Lehmann's bounds on four ¹A′ levels of CHeH⁷⁺ (equilateral triangle, R = 0.8 bohr)

Two electrons move in the continuum around fixed nuclei: C, He and H form an equilateral triangle of side R, where R = 0.8. In atomic units Ĥ = h₁ + h₂ + 1/r₁₂, with h = −∇²/2 − 6/r_C − 2/r_He − 1/r_H. Energies omit the nuclear repulsion, 2/0.8 + 6/0.8 + 12/0.8 = 25. The point group is Cs, with C at (0.24, 0, 0), He at (−0.52, 0.26, 0) and H at (−0.37, −0.52, 0). In the sector ¹A′ (totally symmetric), the levels are E₀ ≤ E₁ ≤ …, with each multiplet counted once. Enclose the lowest few together.

Energy bounds are rounded outwards (lower ones and ρ down, upper ones up), and certified gaps are rounded up. Heights above E₀ and their percentages come from the printed bounds.

The states of h below −1.93 are counted by the eigenvalues above 1 of its Birman–Schwinger kernel. Expanding that in 1950 Sturmians, with a bound on the rest, shows that eigenvalue number 31 is at most 0.951, so there are only 30: 20×a′ + 10×a″. Gaussian orbitals |i⟩ approximate those, and 7×a′ + 3×a″ more allow for correlation. Bounds on their residuals prove h ≥ Σ eᵢ|i⟩⟨i| − 1.93(1 − P), where P projects on all 40. These are the main ones used below, with their radius about the centre of charge, their mean inverse distance from each kind of centre (which shows where they sit) and their e:

orbital | √⟨r²⟩ | ⟨1/r_C⟩ | ⟨1/r_He⟩ | ⟨1/r_H⟩ | e
1a′ | 0.364 | 5.98 | 1.28 | 1.27 | −21.794
2a′ | 0.692 | 1.67 | 2.50 | 1.55 | −10.023
3a′ | 0.788 | 1.60 | 1.24 | 1.64 | −8.099
4a′ | 1.0 | 1.63 | 0.82 | 0.84 | −6.864
5a′ | 1.1 | 1.18 | 1.41 | 1.05 | −5.045
6a′ | 1.3 | 1.03 | 1.02 | 1.20 | −4.709
7a′ | 1.5 | 0.86 | 0.97 | 0.76 | −4.341

Without repulsion a configuration has its bare energy, the sum of its e. A state with an electron outside P is only known to lie above −21.794 − 1.93 = −23.724, a ceiling on every bound from these orbitals. Bazley's projection restores part of the repulsion: by Cauchy–Schwarz, 1/r₁₂ is at least the operator that is (Q r₁₂ Q)⁻¹ on a set Q of configurations and 0 elsewhere, so that replacement lowers every level.

Alone in Q, a configuration is lifted by 1/⟨r₁₂⟩, which is less than its true ⟨1/r₁₂⟩, while the others stay at their bare energies. The lowest few are:

sector | configuration | bare | ⟨r₁₂⟩ | bare + 1/⟨r₁₂⟩ | ⟨1/r₁₂⟩
¹A′ | (1a′)² | −21.794 − 21.794 = −43.588 | 0.3664 | −40.86 | 3.73
¹A′ | 1a′ 2a′ | −21.794 − 10.023 = −31.817 | 0.7920 | −30.55 | 1.68
¹A′ | 1a′ 3a′ | −21.794 − 8.099 = −29.893 | 0.7733 | −28.60 | 1.68
¹A′ | 1a′ 4a′ | −21.794 − 6.864 = −28.658 | 0.8915 | −27.54 | 1.57
¹A′ | 1a′ 5a′ | −21.794 − 5.045 = −26.839 | 1.112 | −25.94 | 1.19
¹A′ | 1a′ 6a′ | −21.794 − 4.709 = −26.503 | 1.278 | −25.72 | 1.03
¹A′ | 1a′ 7a′ | −21.794 − 4.341 = −26.135 | 1.499 | −25.47 | 0.850

That projection supplies a ρ ≤ Eₙ. Take the lowest n Ritz functions ψ of K correlated Gaussians, with upper bounds λ and residuals r = (Ĥ − λ)ψ. If their matrix of (Ĥ − x)(Ĥ − ρ) has k negative eigenvalues, then at least k levels lie between x and ρ, so Eₙ₋ₖ > x. That is Lehmann's bound. Even with half its kinetic energy, h is certified to stay above −42. So with T the electrons' kinetic energy and any s > 0, Ĥ + c ≥ (T + s)/2 for c = 84 + s/2. Dividing the product by Ĥ + c gives a weighted bound, in which (ρ + c)μ takes the place of ‖r‖² when x is near λ, for a certified μ ≥ 2⟨r|(T + s)⁻¹|r⟩. For comparison, "one by one" estimates the gap from applying that to single functions from the top down, each taking as its ρ the better of the result for the level above and Bazley's bound on it.

¹A′ has 27·28/2 (a′⊗a′) + 13·14/2 (a″⊗a″) = 469 configurations. With Q made from the lowest orbitals:

orbitals | size of Q | E₀ ≥ | E₁ ≥ | E₂ ≥ | E₃ ≥ | E₄ ≥
1 | 1 | −40.859 | −31.817 | −29.893 | −28.658 | −26.839
2 | 3 | −40.806 | −30.516 | −29.893 | −28.658 | −26.839
3 | 6 | −40.801 | −30.512 | −28.658 | −28.598 | −26.839
4 | 7 | −40.797 | −30.510 | −28.658 | −28.598 | −26.839
6 | 16 | −40.737 | −30.481 | −28.591 | −27.487 | −26.503
9 | 31 | −40.721 | −30.443 | −28.575 | −27.478 | −25.976
13 | 55 | −40.718 | −30.441 | −28.528 | −27.478 | −25.900
30 | 265 | −40.688 | −30.420 | −28.508 | −27.411 | −25.858
35 | 366 | −40.620 | −30.344 | −28.487 | −27.404 | −25.788
40 | 469 | −40.348 | −30.283 | −28.388 | −27.272 | −25.774

Take n = 4, ρ = −25.774, s = 20 and c = 94. In brackets is each Ritz value's gap to its weighted lower bound, with both rounded outwards:

K | λ₀ | λ₁ | λ₂ | λ₃ | seconds
8 | −39.286 (32.878) | −29.167 (28.253) | −27.389 (23.012) | −26.428 (19.205) | 0.1
16 | −39.883 (2.613) | −29.921 (11.044) | −27.962 (11.010) | −26.971 (9.478) | 0.2
32 | −39.968 (0.295) | −30.144 (2.790) | −28.215 (3.515) | −27.147 (2.845) | 0.6
64 | −39.988 (0.059) | −30.189 (0.360) | −28.308 (0.782) | −27.182 (0.759) | 1.6
128 | −39.9923 (0.0092) | −30.199 (0.064) | −28.319 (0.140) | −27.189 (0.156) | 5.2
256 | −39.9929 (0.0013) | −30.200 (0.011) | −28.321 (0.022) | −27.190 (0.026) | 20

At K = 256, the certified gaps compare with the estimates from the matrix's diagonal alone:

level | ‖r‖²/(ρ − λ) | unweighted gap | μ(ρ + c)/(ρ − λ) | weighted gap | one by one
E₀ | 20.9/14.2189 ≈ 1.5 | 2.2 | 0.000251·68.226/14.2189 ≈ 0.0012 | 0.0013 | 0.0016
E₁ | 15.8/4.426 ≈ 3.6 | 11 | 0.000669·68.226/4.426 ≈ 0.010 | 0.011 | 0.024
E₂ | 18.0/2.547 ≈ 7.1 | 7.7 | 0.000781·68.226/2.547 ≈ 0.021 | 0.022 | 0.047
E₃ | 19.9/1.416 ≈ 14 | 5.9 | 0.000501·68.226/1.416 ≈ 0.024 | 0.026 | 0.024

level | leading configurations (uncertified) | best enclosure | height above E₀
E₀ | (1a′)² 99% | [−39.9942, −39.9929] | —
E₁ | 1a′ 2a′ 98% | [−30.211, −30.200] | [9.7819, 9.7942] (±0.063%)
E₂ | 1a′ 3a′ 97% | [−28.343, −28.321] | [11.6499, 11.6732] (±0.10%)
E₃ | 1a′ 4a′ 96% | [−27.216, −27.190] | [12.7769, 12.8042] (±0.11%)